Enclosing the natural occupation numbers of 4-(dimethylamino)benzonitrile

4-(Dimethylamino)benzonitrile, C₉H₁₀N₂, has the SMILES CN(C)c1ccc(C#N)cc1, whose order numbers its heavy atoms. Its heavy atoms are held planar, with these (x, y, z) in Å and their images under x → −x and y → −y: C1 (0, −1.26, 2.33), N2 (0, 0, 1.60), C4 (0, 0, 0.22), C5 (0, 1.21, −0.52), C6 (0, 1.21, −1.91), C7 (0, 0, −2.63), C8 (0, 0, −4.05), N9 (0, 0, −5.22), H on C1 (0, −1.05, 3.40), H on C1 (0.89, −1.86, 2.10). The other hydrogens lie on the outer bisectors, with C–H = 1.09 Å. π means odd in x. Ĥ is the Coulomb Hamiltonian of 14 π electrons (64 more are frozen) in 10 orbitals: π₁² π₂² π₃² π₄² π₅² π₆² π₇² of Hartree–Fock (RHF) in 6-31G, and the lowest 3 of the 6 virtual π combinations closest to the STO-3G space. Its rounded integrals define a finite-basis problem, not the continuum one. Energies are in mEh, with totals counted from E(RHF) = −455.332 Eh. The Fock levels are π₁ −655 (27% on N2), π₂ −578 (47% on H), π₃ −542 (23% on C7), π₄ −481, π₅ −410 (29% on N2), π₆ −358 (26% each on C11 and C5), π₇ −292 (26% on N2), π₈ 176 (26% on C4), π₉ 218 (26% each on C10 and C6) and π₁₀ 348 (30% on C8). Percentages are uncertified weights of orbitals on atoms (all H together) and, below, of vectors in excitations i → a of the RHF determinant (only the largest are listed).

ψ is the lowest of 2528 ¹A₁ states (in C₂v), and n₁ ≥ … ≥ n₁₀ are the eigenvalues of its spin-summed one-electron density matrix. Given sharp floors L under its energy and β under the next level, bound them from the energies E and occupations of trial states φ: configuration interaction truncated by excitation rank. Bounds are rounded outwards. Widths are taken from the printed bounds; other table entries, intermediate steps and diagnostics use unrounded values.

As an exception, sums of occupations come from their rounded bounds. The margin (±) from Weyl's inequality is rounded up.

The second ¹A₁ level (83% π₇ → π₈), rounded down, is β = 230. A verified Cholesky factorization of Ĥ − β plus a rank-one term proves that only ψ lies below it (this step needs the whole matrix, and is not timed below). A converged Temple bound gives L ≈ −62.80749. By Eckart, the angle between φ and ψ has sin²θ ≤ (E − L)/(β − L). Half of any orbital's occupation is a probability, sin²α, and no measurement separates two states by more than their angle, so α moves by at most θ. By min–max this holds for each n_k.

CISD lies 3.5583 above L, so θ ≤ arcsin √(3.5583/292.807) ≈ 0.1105. Its n₈ = 0.0526 has α = 0.1629, so ψ's lies between 2 sin²(0.1629 − θ) and 2 sin²(0.1629 + θ), in [0.005, 0.146]. Its n₇ = 1.9539 has α = 1.4183, so ψ's lies between 2 sin²(1.4183 − θ) and 2 sin²(1.4183 + θ), in [1.864, 1.997]. Weyl's inequality with the trace distance gives only n₈ = 0.0526 ± 0.221, which does not even prove it positive. The last column divides by the uncertified true n₈ = 0.0624.
φ | dimension | ms to find φ | E − L | θ ≤ | true θ (uncertified) | n₇ of φ | of ψ | n₈ of φ | of ψ | width/n₈
RHF | 1 | <0.1 | 62.8 | 0.482 | 0.29 | 2 | [1.570, 2] | 0 | [0, 0.430] | 6.9
CISD | 136 | 2 | 3.56 | 0.111 | 0.053 | 1.9539 | [1.864, 1.997] | 0.0526 | [0.005, 0.146] | 2.3
CISDT | 604 | 42 | 2.56 | 0.0937 | 0.043 | 1.9515 | [1.877, 1.993] | 0.0553 | [0.010, 0.133] | 2.0
CISDTQ | 1528 | 790 | 0.0512 | 0.0133 | 0.0047 | 1.9449 | [1.935, 1.954] | 0.0622 | [0.053, 0.072] | 0.30
CISDTQ5 | 2268 | 2700 | 0.0230 | 0.00886 | 0.0031 | 1.9448 | [1.938, 1.951] | 0.0623 | [0.056, 0.069] | 0.21

With CISDTQ5's θ ≤ 0.00886:
occupation | φ's natural orbital | in φ | α | in ψ
n₁ | 100% π₂ | 2.0000 | 1.5690 | [1.99977, 2]
n₂ | 79% π₁ | 2.0000 | 1.5676 | [1.99970, 2]
n₃ | 42% π₅ | 1.9976 | 1.5362 | [1.9962, 1.9987]
n₄ | 85% π₃ | 1.9879 | 1.4928 | [1.9849, 1.9905]
n₅ | 75% π₄ | 1.9652 | 1.4384 | [1.9603, 1.9697]
n₆ | 100% π₆ | 1.9451 | 1.4043 | [1.939, 1.951]
n₇ | 72% π₇ | 1.9448 | 1.4040 | [1.938, 1.951]
n₈ | 98% π₈ | 0.0623 | 0.1775 | [0.056, 0.069]
n₉ | 100% π₉ | 0.0602 | 0.1743 | [0.054, 0.067]
n₁₀ | 98% π₁₀ | 0.0370 | 0.1364 | [0.0323, 0.0420]

The weak occupations, from n₈ on, add up to [0.142, 0.178], while 14 less the others gives [0.139, 0.183]. Between 0.02 and 1.98, a common rule for choosing active orbitals, lie n₅ to n₁₀, and provably no others. Lowering L by 0.1 would widen n₈ to [0.048, 0.078], by 1 to [0.027, 0.110] and by 10 to [0, 0.249].